Local energies for the Bose–Hubbard model on a graph of seven sites and ten bonds

The bonds ⟨ij⟩ are 1–2, 1–3, 2–4, 3–5, 3–6, 4–5, 4–6, 5–6, 5–7, 6–7. N bosons have H = −Σ t(bᵢ†bⱼ + bⱼ†bᵢ) + Σ U nᵢ(nᵢ − 1)/2. Enclose the lowest eigenvalue E₀ for
  (a) N = 2; t = 3 on 5–6 and 1 elsewhere; U = 20 on sites 5, 6 and 1 elsewhere
  (b) N = 2; t = 3; U = 20

Bounds are rounded outwards (lower ones down, upper ones up). Percentages come from the rounded numbers as printed.

(a) Use the symmetric wavefunction ψ of the N positions, labelled by the sites' occupations. A hop from a site with n bosons then carries a factor n. No off-diagonal element is positive, so by Perron–Frobenius some ground state is nonnegative and has every symmetry. Up to the site permutations (5 6) and (1 2)(3 4), the amplitudes (with their weights) are ψ₁ on 2000000 (2), ψ₂ on 1100000 (2), ψ₃ on 1010000 (4), ψ₄ on 1001000 (4), ψ₅ on 1000100 (8), ψ₆ on 1000001 (4), ψ₇ on 0020000 (2), ψ₈ on 0011000 (2), ψ₉ on 0010100 (8), ψ₁₀ on 0010001 (4), ψ₁₁ on 0000200 (2), ψ₁₂ on 0000110 (2), ψ₁₃ on 0000101 (4), ψ₁₄ on 0000002 (1). The weight w counts the configurations that share an amplitude, times N!/Π nᵢ!. H is symmetric for the squared norm Σ wψ², and ⟨H⟩ = Σ wψ(Hψ)/Σ wψ². On the amplitudes, H acts as
  (Hψ)₁ = ψ₁ − 2ψ₂ − 2ψ₃
  (Hψ)₂ = −2ψ₁ − 2ψ₄
  (Hψ)₃ = −ψ₁ − ψ₄ − 2ψ₅ − ψ₇
  (Hψ)₄ = −ψ₂ − ψ₃ − 2ψ₅ − ψ₈
  (Hψ)₅ = −ψ₃ − ψ₄ − 4ψ₅ − ψ₆ − ψ₉
  (Hψ)₆ = −2ψ₅ − ψ₆ − ψ₁₀
  (Hψ)₇ = −2ψ₃ + ψ₇ − 4ψ₉
  (Hψ)₈ = −2ψ₄ − 4ψ₉
  (Hψ)₉ = −ψ₅ − ψ₇ − ψ₈ − 3ψ₉ − ψ₁₀ − ψ₁₁ − ψ₁₂
  (Hψ)₁₀ = −ψ₆ − 2ψ₉ − 2ψ₁₃
  (Hψ)₁₁ = −4ψ₉ + 20ψ₁₁ − 6ψ₁₂ − 2ψ₁₃
  (Hψ)₁₂ = −4ψ₉ − 6ψ₁₁ − 2ψ₁₃
  (Hψ)₁₃ = −2ψ₁₀ − ψ₁₁ − ψ₁₂ − 3ψ₁₃ − ψ₁₄
  (Hψ)₁₄ = −4ψ₁₃ + ψ₁₄
The row sums are −3, −4, −5, −5, −8, −4, −5, −6, −9, −5, 8, −12, −8, −3, so E₀ ≥ −12 (Gershgorin).

For any positive ψ, the lowest level is a weighted average of the entry-by-entry ratios Hψ/ψ, as the overlap of ψ with that nonnegative ground state shows. So the least ratio is a lower bound (Barta), while ⟨H⟩ is an upper bound. ψ = (1, 1, 2, 2, 3, 2, 3, 4, 5, 3, 3, 6, 4, 2) gives Hψ = (−5, −6, −12, −13, −23, −11, −21, −24, −37, −20, −4, −46, −29, −14), with ratios of about −5, −6, −6, −6.5, −7.67, −5.5, −7, −6, −7.4, −6.67, −1.33, −7.67, −7.25, −7. The least gives E₀ ≥ −23/3 ≥ −7.6667, and ⟨H⟩ = (−10 − 12 − 96 − 104 − 552 − 88 − 126 − 192 − 1480 − 240 − 24 − 552 − 464 − 28)/(2 + 2 + 16 + 16 + 72 + 16 + 18 + 32 + 200 + 36 + 18 + 72 + 64 + 4) = −496/71 ≤ −6.9859.

ψ = (3, 3, 6, 6, 11, 6, 10, 12, 17, 10, 8, 20, 14, 7) gives Hψ = (−15, −18, −41, −43, −79, −38, −70, −80, −122, −68, −56, −144, −97, −49), with ratios of about −5, −6, −6.83, −7.17, −7.18, −6.33, −7, −6.67, −7.18, −6.8, −7, −7.2, −6.93, −7. The least gives E₀ ≥ −36/5 = −7.2, and ⟨H⟩ = (−90 − 108 − 984 − 1032 − 6952 − 912 − 1400 − 1920 − 16592 − 2720 − 896 − 5760 − 5432 − 343)/(18 + 18 + 144 + 144 + 968 + 144 + 200 + 288 + 2312 + 400 + 128 + 800 + 784 + 49) ≤ −7.0565.

Hence −7.2 ≤ E₀ ≤ −7.0565, a gap of 2.0% of the trial energy's depth below the best unsymmetrized configuration (at 0). Numerically (uncertified) E₀ ≈ −7.0658, so the lower bound has 94% of the slack.

(b) Now
  (Hψ)₁ = 20ψ₁ − 6ψ₂ − 6ψ₃
  (Hψ)₂ = −6ψ₁ − 6ψ₄
  (Hψ)₃ = −3ψ₁ − 3ψ₄ − 6ψ₅ − 3ψ₇
  (Hψ)₄ = −3ψ₂ − 3ψ₃ − 6ψ₅ − 3ψ₈
  (Hψ)₅ = −3ψ₃ − 3ψ₄ − 6ψ₅ − 3ψ₆ − 3ψ₉
  (Hψ)₆ = −6ψ₅ − 3ψ₆ − 3ψ₁₀
  (Hψ)₇ = −6ψ₃ + 20ψ₇ − 12ψ₉
  (Hψ)₈ = −6ψ₄ − 12ψ₉
  (Hψ)₉ = −3ψ₅ − 3ψ₇ − 3ψ₈ − 3ψ₉ − 3ψ₁₀ − 3ψ₁₁ − 3ψ₁₂
  (Hψ)₁₀ = −3ψ₆ − 6ψ₉ − 6ψ₁₃
  (Hψ)₁₁ = −12ψ₉ + 20ψ₁₁ − 6ψ₁₂ − 6ψ₁₃
  (Hψ)₁₂ = −12ψ₉ − 6ψ₁₁ − 6ψ₁₃
  (Hψ)₁₃ = −6ψ₁₀ − 3ψ₁₁ − 3ψ₁₂ − 3ψ₁₃ − 3ψ₁₄
  (Hψ)₁₄ = −12ψ₁₃ + 20ψ₁₄
The row sums are 8, −12, −15, −15, −18, −12, 2, −18, −21, −15, −4, −24, −18, 8, so E₀ ≥ −24.

ψ = (1, 2, 2, 3, 3, 2, 2, 4, 4, 3, 3, 5, 3, 1) gives Hψ = (−4, −24, −36, −42, −51, −33, −20, −66, −72, −48, −36, −84, −54, −16), with ratios −4, −12, −18, −14, −17, −16.5, −10, −16.5, −18, −16, −12, −16.8, −18, −16. The least gives E₀ ≥ −18, and ⟨H⟩ = (−8 − 96 − 288 − 504 − 1224 − 264 − 80 − 528 − 2304 − 576 − 216 − 840 − 648 − 16)/(2 + 8 + 16 + 36 + 72 + 16 + 8 + 32 + 128 + 36 + 18 + 50 + 36 + 1) = −7592/459 ≤ −16.5403.

ψ = (2, 4, 7, 8, 10, 7, 6, 14, 15, 11, 10, 19, 12, 4) gives Hψ = (−26, −60, −108, −135, −171, −114, −102, −228, −255, −183, −166, −312, −201, −64), with ratios of about −13, −15, −15.43, −16.875, −17.1, −16.29, −17, −16.29, −17, −16.64, −16.6, −16.42, −16.75, −16. The least gives E₀ ≥ −171/10 = −17.1, and ⟨H⟩ = (−104 − 480 − 3024 − 4320 − 13680 − 3192 − 1224 − 6384 − 30600 − 8052 − 3320 − 11856 − 9648 − 256)/(8 + 32 + 196 + 256 + 800 + 196 + 72 + 392 + 1800 + 484 + 200 + 722 + 576 + 16) = −16.72.

Hence −17.1 ≤ E₀ ≤ −16.72, a gap of 2.3% of the trial energy's depth below the best unsymmetrized configuration (at 0). Numerically E₀ ≈ −16.7296, so the lower bound has 97% of the slack.